Young-diagram inequalities for the SU(3) chain of corner-sharing pentagons

For each n ∈ ℤ, the sites aₙ, bₙ, cₙ and dₙ have three states (colours), P swaps two sites, and

H = Σₙ [2 [P(aₙ, bₙ) + P(bₙ, dₙ) + P(dₙ, aₙ₊₁)] − 3 [P(aₙ, cₙ) + P(cₙ, aₙ₊₁)]].

Bound the ground-state energy per cell, e, in exact rationals.

Bounds and percentage ranges are rounded outwards (lower ends down, upper ends up). The gap and percentages come from the printed bounds.

Averaged over n, let x = ⟨P(aₙ, bₙ) + P(dₙ, aₙ₊₁)⟩/2, y = ⟨P(bₙ, dₙ)⟩ and z = ⟨P(aₙ, cₙ) + P(cₙ, aₙ₊₁)⟩/2, so that e = 4x + 2y − 6z. A block here is two groups of sites, with one coupling inside each and one between them. The sum P(A) of all swaps in a group equals Σ(column − row) over the boxes of its Young diagram, which has at most three rows and is written by row lengths. The swaps across are P(A; B) = P(A ∪ B) − P(A) − P(B), and α⊗β → γ gives the diagrams of A, B and A ∪ B. A block's lowest level, averaged over its images under the lattice's symmetries, is a linear inequality on the means, and a linear program combines these.

Single bonds give x ≥ −1, y ≥ −1 and z ≤ 1, so e ≥ −4 − 2 − 6 = −12. Such blocks of three, four, five or six gain nothing in x, y and z alone.

Bring in the uncoupled p = ⟨P(aₙ, dₙ) + P(bₙ, aₙ₊₁)⟩/2, which must cancel in the end:
- 2P(a₁, d₁; b₁) − P(a₁, d₁) is least for [11]⊗[1] → [111], at 2(−3 + 1) − (−1) = −3, tied with [2]⊗[1] → [21], so 2x + 2y − p ≥ −3.
- P(a₁, a₂; b₁, d₁) is least for [11]⊗[2] → [211], at −2 + 1 − 1 = −2, tied with [2]⊗[11] → [211] and [2]⊗[2] → [22], so x + p ≥ −1.
Then e = x + (2x + 2y − p) + (x + p) − 6z ≥ −1 − 3 − 1 − 6 = −11. An optimal point is x = −1, y = −1/2, z = 1, p = 0.

Bring in the uncoupled q = ⟨P(dₙ, bₙ₊₁)⟩, which must cancel in the end:
- P(b₁, b₂; d₁, a₂) is least for [11]⊗[2] → [211], at −2 + 1 − 1 = −2, tied with [2]⊗[11] → [211] and [2]⊗[2] → [22], so x + y + p + q ≥ −2.
- 2P(d₁, b₂; a₂) − P(d₁, b₂) is least for [11]⊗[1] → [111], at 2(−3 + 1) − (−1) = −3, tied with [2]⊗[1] → [21], so 4x − q ≥ −3.
Then e = (4/5)(2x + 2y − p) + (2/5)(x + y + p + q) + (2/5)(x + p) + (2/5)(4x − q) − 6z ≥ −12/5 − 4/5 − 2/5 − 6/5 − 6 = −54/5 = −10.8. An optimal point is x = −4/5, y = −4/5, z = 1, p = −1/5, q = −1/5.

All two-group blocks of up to six among seven consecutive sites (ordered a₁, b₁, c₁, d₁, a₂, …), with 15 unknowns, stay at −54/5. The uncoupled p and q were picked with hindsight, by trying subsets of the means in this program's certificate.

From above, take products of antisymmetrized blocks. A swap is −1 inside one, and between blocks its mean is the chance of equal colours. Periods of 1, 2 and 3 cells were searched.
- Single sites, repeated every cell: give colour 1 to a₁, c₁, colour 2 to b₁ and colour 3 to d₁. Then x = 0, y = 0 and z = 1, so e ≤ −6.
- Pairs, repeated every cell: antisymmetrize b₁d₁ in colours {1, 2}; give colour 3 to a₁, c₁. Then x = 0, y = −1 and z = 1, so e ≤ −8.
- Up to three sites: nothing lower was found.

Numerically, weighted clusters of 9 sites certify e ≥ −9.424 (0.6 s for the best cluster tried), and a matrix-product state of bond dimension 32 certifies e ≤ −9.272 (1 s). The gap between the rational bounds −54/5 and −8 is 2.80, about 30% of |e| ≈ 9.272. By the numerical bounds, the rational lower bound's own error is 49 to 55% of that gap.

The matrix-product state has x = −0.449, y = −0.922, z = 0.939, p = −0.082 and q = 0.420 (uncertified). Its excess over −54/5 is the sum of each inequality's slack times its multiplier:

inequality | slack | multiplier | product
2x + 2y − p ≥ −3 | 0.340 | 4/5 | 0.272
x + y + p + q ≥ −2 | 0.967 | 2/5 | 0.387
x + p ≥ −1 | 0.469 | 2/5 | 0.188
4x − q ≥ −3 | 0.784 | 2/5 | 0.314
z ≤ 1 | 0.061 | 6 | 0.366

These products, from the rounded means, add up to 1.527.